Exactly solvable pieces for the spin-1 Heisenberg model on a modulated dice lattice, J = (1, 3/4)

Spins 1 sit on an infinite dice lattice with a periodic pattern of couplings. Its 2D cell has three sites (A, B1, B2), and B1(0,−1) is B1 shifted by (0,−1) cells. Each cell's six bonds form two symmetry classes:
class 1, J₁ = 1: A–B1, A–B2 (making three-site paths)
class 2, J₂ = 3/4: A–B1(0,−1), A–B1(1,−1), A–B2(0,1), A–B2(−1,1) (making one-dimensional strands)
H = Σ J Sᵢ·Sⱼ counts each bond once, with ħ = 1. Bound the ground-state energy per site, e.

Decimal bounds are rounded outwards (lower ones down, upper ones up). Gaps and percentages come from the printed numbers.

Let cₖ be the mean of ⟨S·S⟩ over class k. The classes have 2/3 and 4/3 bonds per site, so e = (2/3)c₁ + c₂. An operator inequality on a small piece, averaged over its symmetry copies, constrains c₁ and c₂ in any state. Minimizing e under such constraints gives a lower bound. A piece's sites are numbered as listed, and a sum of spins shares its letter with its quantum number.

Single bonds allow −2 ≤ c₁, c₂ ≤ 1, so e ≥ −10/3, with the optimum c = (−2, −2).

Stars.
(a) On the four-arm star {A, B1, B2, B1(0,−1), B2(0,1)}, K = S₂+S₃+S₄+S₅ and T = S₁+K give S₁·K = (1/2)T(T+1) − (1/2)K(K+1) − 1, with minimum −5 at (K, T) = (4, 3) (next −4 at (3, 2), then −3 at (2, 1)). Its bonds 1–2, 1–3 (class 1) and 1–4, 1–5 (class 2) give 2c₁ + 2c₂ ≥ −5, which the last optimum's −8 violates.
(b) On the six-arm star {A, B1, B2, B1(0,−1), B2(0,1), B1(1,−1), B2(−1,1)}, K = S₂+…+S₇ and T = S₁+K give S₁·K = (1/2)T(T+1) − (1/2)K(K+1) − 1, with minimum −7 at (K, T) = (6, 5) (next −6 at (5, 4), then −5 at (4, 3)). Its bonds 1–2, 1–3 (class 1) and 1–4, 1–5, 1–6, 1–7 (class 2) give 2c₁ + 4c₂ ≥ −7, which the last optimum's −12 violates.
By (a) and (b), e = (1/6)(2c₁ + 2c₂) + (1/6)(2c₁ + 4c₂) ≥ −5/6 − 7/6 = −2, now at c = (−3/2, −1).

Complete multipartite pieces.
(c) On the square {A, A(1,0), B2(0,1), B1(1,−1)} (opposite corners first), K = S₁+S₂, L = S₃+S₄ and T = K+L give K·L = (1/2)T(T+1) − (1/2)L(L+1) − (1/2)K(K+1), with minimum −6 at (K, L, T) = (2, 2, 0) (next −5 at (2, 2, 1)). Its four bonds of class 2 give 4c₂ ≥ −6, which the last optimum's −4 satisfies.
They gain nothing, as c = (−3/2, −1) still satisfies both inequalities kept for these pieces. The other is 2c₁ + 2c₂ ≥ −6, from equal weights on the square {A, A(0,1), B1, B2(0,1)} (opposite corners first).

Trial states give upper bounds.
Put B1 and B2 down and A up in every cell. Then 2 of 2 and 4 of 4 bonds are antiparallel, so c = (−1, −1) and e ≤ −5/3 < −1.6666.
On each antiparallel bond, with i up and j down, now apply exp(−2iθ SˣᵢSʸⱼ), and write s = sin θ, u = cos θ. These gates commute, and a partner of spin S shortens a site's mean spin by u^(2S). Summing 2S over a site's partners gives m = 12 (A) and 6 (B1, B2). With g = uᵐ⁻¹, a gated bond's ⟨S·S⟩ is multiplied by gᵢgⱼ + s(gᵢ + gⱼ):
  c₁ = −u¹⁶ − su⁵ − su¹¹
  c₂ = −u¹⁶ − su⁵ − su¹¹
At s = 0.12, c ≈ (−1.1170, −1.1170) and e ≤ −1.8616.

Each row keeps the pieces above it, except in the last column. Gaps run from the exact fractions above to the −1.8616 of the gated state, relative to its magnitude.
pieces added | inequalities kept for these pieces (the strongest for each left side) | e ≥ | gap | e ≥ from these and single bonds
single bonds | 4 | −3.3334 | 79% | −3.3334
stars | 6 | −2.0000 | 7.4% | −2.0000
complete multipartite pieces | 2 | −2.0000 | 7.4% | −2.5000
The last column also rests on:
  for complete multipartite pieces, e = (1/12)(4c₂) + (1/3)(2c₁ + 2c₂) ≥ −1/2 − 2 = −5/2
Of the inequalities kept in all rows together, four aren't printed above, as no bound in the table needs them.

So −2.0000 ≤ e ≤ −1.8616. The gated state leaves slack 0.5320 in (a) and 0.2980 in (b). Multiplied by 1/6 and 1/6, that is 64% and 36% of the gap of 0.1384. With e ≤ −1.8616, single bonds and the lettered inequalities force −1.916 ≤ c₁ ≤ −0.669; −1.416 ≤ c₂ ≤ −0.584.

Varying J₂ alone also uses:
  2c₁ ≥ −3, from equal weights on the two-arm star {A, B1, B2}
  4c₂ ≥ −5, from equal weights on the four-arm star {A, B1(0,−1), B2(0,1), B1(1,−1), B2(−1,1)}
The bound is then a broken line:
J₂ | optimal c | e ≥
0 to 1 | (−3/2, −1) | −1 − (4/3)J₂
1 to 2 | (−1, −5/4) | −2/3 − (5/3)J₂